A one-dimensional mixture of three Bose gases and one Fermi gas with contact repulsion

Spinless particles fill an infinite line, with ħ = 1, total density 1 and pair potentials λc δ(x − x′). We bound the ground-state energy per particle, E, at λ = 0.05, 0.1, 0.5 and 2.

Species | Density | Mass | c with A | c with B | c with C | c with D
A (boson) | 0.4 | 1 | 2 | 1 | 1 | 2
B (boson) | 0.3 | 0.5 | 1 | 4 | 5 | 3
C (boson) | 0.2 | 2 | 1 | 5 | 4 | 2
D (fermion) | 0.1 | 2 | 2 | 3 | 2 | –

Bounds on E and e(γ) are rounded outwards (lower ones down, upper ones up). Gaps come from the printed numbers.

A Lieb–Liniger gas of density n, inverse mass μ and coupling g has the energy density μn³e(γ)/2, with γ = g/(μn). Here e rises from γ at weak coupling to π²/3, and is enclosed from its integral equation, at the unrounded γ. The lowest state of any symmetry is bosonic, so this is a lower bound for any set of species that share μ and g. Split H into such pieces, where the μ's of those that hold a species add to at most its 1/mass, and the g's of those that hold a pair to at most its λc. The pieces' energies add to a lower bound. Like fermions never meet, so their coupling counts as ∞.

λ | Piece | n | μ | g | γ | e(γ) ≥ | Energy
0.05 | ABCD | 1 | 0.19 | 0.05 | 0.263 | 0.2103 | 0.01998
0.05 | BCD | 0.6 | 0.1 | 0.05 | 0.833 | 0.5547 | 0.00599
0.05 | AD | 0.5 | 0.21 | 0.05 | 0.476 | 0.3512 | 0.00461
0.05 | BC | 0.5 | 0.21 | 0.1 | 0.952 | 0.6156 | 0.00808
So E ≥ 0.0386. Unused coupling: BC 0.05, BD 0.05.
0.1 | ABCD | 1 | 0.2 | 0.1 | 0.500 | 0.3659 | 0.03659
0.1 | BCD | 0.6 | 0.11 | 0.1 | 1.52 | 0.8684 | 0.01032
0.1 | AD | 0.5 | 0.19 | 0.08 | 0.842 | 0.5593 | 0.00664
0.1 | BC | 0.5 | 0.19 | 0.198 | 2.08 | 1.079 | 0.01281
0.1 | A | 0.4 | 0.61 | 0.02 | 0.0820 | 0.07244 | 0.00141
0.1 | B | 0.3 | 1.5 | 0.002 | 0.00444 | 0.004300 | 0.00009
So E ≥ 0.0678. Unused coupling: AD 0.02, BC 0.102, BD 0.1, CC 0.002.
0.5 | ABCD | 1 | 0.35 | 0.5 | 1.43 | 0.8327 | 0.1457
0.5 | BCD | 0.6 | 0.15 | 0.5 | 5.56 | 1.855 | 0.0301
0.5 | A | 0.4 | 0.65 | 0.5 | 1.92 | 1.023 | 0.0213
0.5 | B | 0.3 | 1.5 | 1 | 2.22 | 1.124 | 0.0228
So E ≥ 0.219. Unused coupling: AD 0.5, BC 1.5, BD 0.5, CC 1.
2 | ABCD | 1 | 0.5 | 2 | 4.00 | 1.584 | 0.3960
2 | A | 0.4 | 0.5 | 2 | 10.0 | 2.310 | 0.0370
2 | B | 0.3 | 1.5 | 6 | 13.3 | 2.501 | 0.0506
So E ≥ 0.483. Unused coupling: AD 2, BC 8, BD 4, CC 6, CD 2.

From above, a group of species shares one Lieb–Liniger wavefunction, with μ averaged over its particles and g over its pairs. Groups that overlap are independent, and add the mean field λc n n′ for each two of their species. Separate domains divide the line; n is then the density inside one, and its energy is weighted by its share.

λ | Group | Domain (share) | n | μ | g | γ | e(γ) ≤ | Energy
0.05 | A | 1 (1) | 0.4 | 1 | 0.1 | 0.250 | 0.2010 | 0.00643
0.05 | BC | 1 (1) | 0.5 | 1.4 | 0.224 | 0.320 | 0.2498 | 0.02186
0.05 | D | 1 (1) | 0.1 | 0.5 | ∞ | ∞ | 3.290 | 0.00082
Mean field adds 0.02050, so E ≤ 0.0497.
0.1 | A | 1 (0.63) | 40/63 | 1 | 0.2 | 0.315 | 0.24637 | 0.01986
0.1 | B | 1 (0.63) | 10/21 | 2 | 0.4 | 0.420 | 0.31584 | 0.02149
0.1 | C | 2 (0.37) | 20/37 | 0.5 | 0.4 | 1.48 | 0.85414 | 0.01248
0.1 | D | 2 (0.37) | 10/37 | 0.5 | ∞ | ∞ | 3.2899 | 0.00601
Mean field adds 0.02986, so E ≤ 0.0897.
0.5 | A | 1 (0.67) | 40/67 | 1 | 1 | 1.68 | 0.9317 | 0.0664
0.5 | B | 1 (0.67) | 30/67 | 2 | 2 | 2.23 | 1.129 | 0.0679
0.5 | C | 2 (0.33) | 20/33 | 0.5 | 2 | 6.60 | 1.996 | 0.0367
0.5 | D | 2 (0.33) | 10/33 | 0.5 | ∞ | ∞ | 3.290 | 0.0076
Mean field adds 0.1502, so E ≤ 0.329.
2 | A | 1 (0.69) | 40/69 | 1 | 4 | 6.90 | 2.032 | 0.1366
2 | B | 1 (0.69) | 10/23 | 2 | 8 | 9.20 | 2.251 | 0.1277
2 | C | 2 (0.2) | 1 | 0.5 | 8 | 16.0 | 2.609 | 0.1305
2 | D | 3 (0.11) | 10/11 | 0.5 | ∞ | ∞ | 3.290 | 0.0680
Mean field adds 0.3478, so E ≤ 0.811.

Method | λ = 0.05 | λ = 0.1 | λ = 0.5 | λ = 2
E ≥, pieces of one species (0.03 s per λ) | 0.0163 | 0.0282 | 0.083 | 0.148
E ≥, pieces of up to two species (0.1 s) | 0.0305 | 0.0536 | 0.174 | 0.362
E ≥, pieces of up to three species (0.2 s) | 0.0369 | 0.0644 | 0.204 | 0.427
E ≥, pieces of up to four species (0.2 s) | 0.0386 | 0.0678 | 0.219 | 0.483
E ≤, all independent | 0.0519 | 0.0993 | 0.439 | 1.569
E ≤, one group | 1.8917 | 1.8917 | 1.892 | 1.892
E ≤, all apart | 0.0829 | 0.1417 | 0.454 | 0.971
E ≤, best grouping | 0.0497 | 0.0897 | 0.329 | 0.811
best gap/upper bound | 22% | 24% | 33% | 40%